Boundary terms in a cluster bound for the Kondo lattice model on a two-dimensional net with four-rings and three sites per cell at n = 1

Spin-½ electrons move on an infinite two-dimensional lattice with sites A, B and C in each cell. Each site i also has a localized spin ½, labelled i′. Each cell's bonds, with the far end's cell offset in brackets, are of four types:
  α: A–B
  β: A–C, B–C(1,1)
  γ: C–C(1,0)
  δ: C–C(1,1)
Coordination numbers are 2 for A and B, and 6 for C.

  H = −Σ_bonds t T_ij + Σ_sites J_K S_i·S_i′,

with T_ij = Σ_σ (c†_iσ c_jσ + h.c.) and S_i the spin at i. Here t = 1 and J_K = 3. There is n = 1 electron per site, and e is the ground-state energy per site.

Take the clusters I = A00 B00 C00 C11 and II = C00 C10 C11 C21, with sites numbered 1 to 4 in that order. Sites are named by position, so B10 is site B of cell (1,0). Which equalities between the means of equivalent operators raise their lower bound on e most, starting from equal weights?

Bounds are rounded outwards (lower ones down, upper ones up). Gaps and percentages come from the printed numbers.

Averaging a ground state over the lattice's symmetries keeps its energy and gives equivalent terms equal means. The equivalent sites are A ~ B. So if a cluster operator h has the same total coefficient, for each type of term, as one cell of H, then 3e = ⟨h⟩, which is at least the lowest level λ of h over all sectors of particle number and Sᶻ. Particle–hole symmetry makes a chemical potential unnecessary. A cluster's means refer to the lowest state of h, or to a mixture if there are several. Cluster I has the bonds α 12, β 13 24, δ 34. Cluster II has the bonds γ 12 34, δ 13 24. Equal weights on all their symmetric copies give
  h on I = −(T_12 + T_13 + T_24) − (1/3) T_34 + 3(S_1·S_1′ + S_2·S_2′) + 0.5(S_3·S_3′ + S_4·S_4′),
  h on II = −0.5(T_12 + T_34) − (1/3)(T_13 + T_24) + 0.5(S_1·S_1′ + S_2·S_2′ + S_3·S_3′ + S_4·S_4′),
and, adding the two λ, e ≥ −2.9524. The largest sector has 346 states. Some of the means that should agree are (uncertified)
  S_3·S_3′ in I −0.514, S_1·S_1′ in II −0.419;
  T_34 in I 0.711, T_13 in II 0.457.

Upper bounds come from trial states. Uncorrelated sites, filled at random so as to minimize just the on-site terms, have energy −2.25. A Fermi sea among frozen local spins (hardly any net spin) gives e ≤ −1.7268. Separate strips holding 4/5 of the bonds, in matrix-product states of bond dimension 120, give e ≤ −2.5484. A gap is the distance from a lower bound to −2.5484, relative to the energy −2.25 + 2.5484 = 0.2984 gained over the uncorrelated sites.

If operators F and G are equivalent in the lattice, a multiple of F − G may be added to h, and the best one forces ⟨F⟩ = ⟨G⟩. Below, operators are averaged over the permutations generated by (1 2)(3 4) in I, and by (1 2)(3 4) and (1 3)(2 4) in II. We write q_i = n_i − 1, P_ij = c†_i↑ c†_i↓ c_j↓ c_j↑ + h.c. and Y_ij = Σ_σ (c†_iσ c_jσ + h.c.)(n_i,−σ − n_j,−σ)². For the five types of operator whose means disagree most, among simple ones on up to three orbitals, imposing just the most violated relation gives
  Y_34 in I − Y_13 in II, with mean 0.312: e ≥ −2.9474;
  T_34 in I − T_13 in II, with mean 0.254: e ≥ −2.9500;
  S_1′·S_3′ in II − S_3′·S_4′ in I, with mean 0.114: e ≥ −2.9510;
  S_1·S_1′ in II − S_3·S_3′ in I, with mean 0.095: e ≥ −2.9489;
  q_1² in II − q_3² in I, with mean 0.076: e ≥ −2.9491.
Each step below makes such trials and keeps the best, reoptimizing all coefficients. An arrow is a translation, and ~ another symmetry.
step | F | G | their sites | ⟨F⟩, ⟨G⟩ before | both after | lower bound | its rise as a share of the starting gap
1 | Y_34 in I | Y_13 in II | C00 C11 → C00 C11 | 0.616, 0.304 | 0.392 | −2.9474 | 1.2%
2 | S_1·S_1′ in II | S_3·S_3′ in I | C00 → C00 | −0.429, −0.563 | −0.494 | −2.9360 | 2.8%
3 | S_1′·S_3′ in II | S_3′·S_4′ in I | C00 C11 → C00 C11 | −0.176, −0.273 | −0.198 | −2.9337 | 0.6%
4 | T_13 in II | T_34 in I | C00 C11 → C00 C11 | 0.635, 0.597 | 0.620 | −2.9329 | 0.2%
5 | P_34 in I | P_13 in II | C00 C11 → C00 C11 | 0.075, 0.065 | 0.068 | −2.9326 | 0.1%
6 | q_1² q_3² in II | q_3² q_4² in I | C00 C11 → C00 C11 | 0.098, 0.091 | 0.095 | −2.9325 | 0.02%

Steps 1, 3, 5 and 6 bring in operators that h did not contain. Rounded to three decimals, the final certificate adds to h
  0.168(Y_34 in I − Y_13 in II) + 0.512(S_1·S_1′ in II − S_3·S_3′ in I) + 0.13(S_1′·S_3′ in II − S_3′·S_4′ in I) + 0.088(T_13 in II − T_34 in I) + 0.262(P_34 in I − P_13 in II) + 0.106(q_1² q_3² in II − q_3² q_4² in I).
With 0, 1, 2, … electrons the lowest levels are about −0.14, −3.40, −5.61, −6.090, −6.091, −6.090, −5.61, −3.40, −0.14 on I; 0.01, −1.04, −1.99, −2.35, −2.707, −2.35, −1.99, −1.04, 0.01 on II. The proved minima give e ≥ [−6.0908 − 2.7067]/3 = −2.9325.

Optimizing the weights of H's terms imposes 2 relations and gives −2.9387. Whole families (on any orbitals, primed or not) add to that:
family | more relations | lower bound | share of that gap closed
+ q_k² S_i·S_j | 3 | −2.9348 | 1.0%
+ Y_ij | 1 | −2.9355 | 0.8%
+ S_i·S_j | 3 | −2.9358 | 0.7%
+ q_i² | 1 | −2.9383 | 0.1%
+ P_ij | 1 | −2.9384 | 0.1%
+ q_i q_j | 1 | −2.9385 | 0.1%
+ the families on up to two orbitals together | 8 | −2.9323 | 1.6%
+ the families on up to three orbitals together | 11 | −2.9315 | 1.8%
The single families' largest mismatches at the optimized weights are q_1² S_1′·S_3′ in II −0.070 against q_3² S_3′·S_4′ in I −0.100; Y_34 in I 0.539 against Y_13 in II 0.467; S_1′·S_3′ in II −0.172 against S_3′·S_4′ in I −0.284; q_1² in II 0.255 against q_3² in I 0.238; P_34 in I 0.075 against P_13 in II 0.065; q_1 q_3 in II −0.065 against q_3 q_4 in I −0.075.
The family q_i² q_j², with one relation, gains next to nothing alone and has no row. The last row took 0.4 s from a warm start, and the six chosen relations reach 95% of its gain over their starting point.

The gap 0.3831 of the best bound splits among the terms of H by the difference of their uncertified means:
term | coefficient per site | mean in the bound | in the best trial state | part of the gap
S_i·S_i′ on A and B | 2 | −0.5694 | −0.6741 | −0.209
S_i·S_i′ on C | 1 | −0.4952 | −0.6091 | −0.114
T_ij on α bonds | −1/3 | 0.4265 | 0.4602 | −0.011
T_ij on β bonds | −2/3 | 0.9306 | 0.4430 | 0.325
T_ij on γ bonds | −1/3 | 0.9936 | 0.0000 | 0.331
T_ij on δ bonds | −1/3 | 0.6109 | 0.4275 | 0.061

Result: −2.9315 ≤ e ≤ −2.5484, a gap of 128%. The lower bound comes from adding the families on up to three orbitals together, by a separate certificate that is not shown.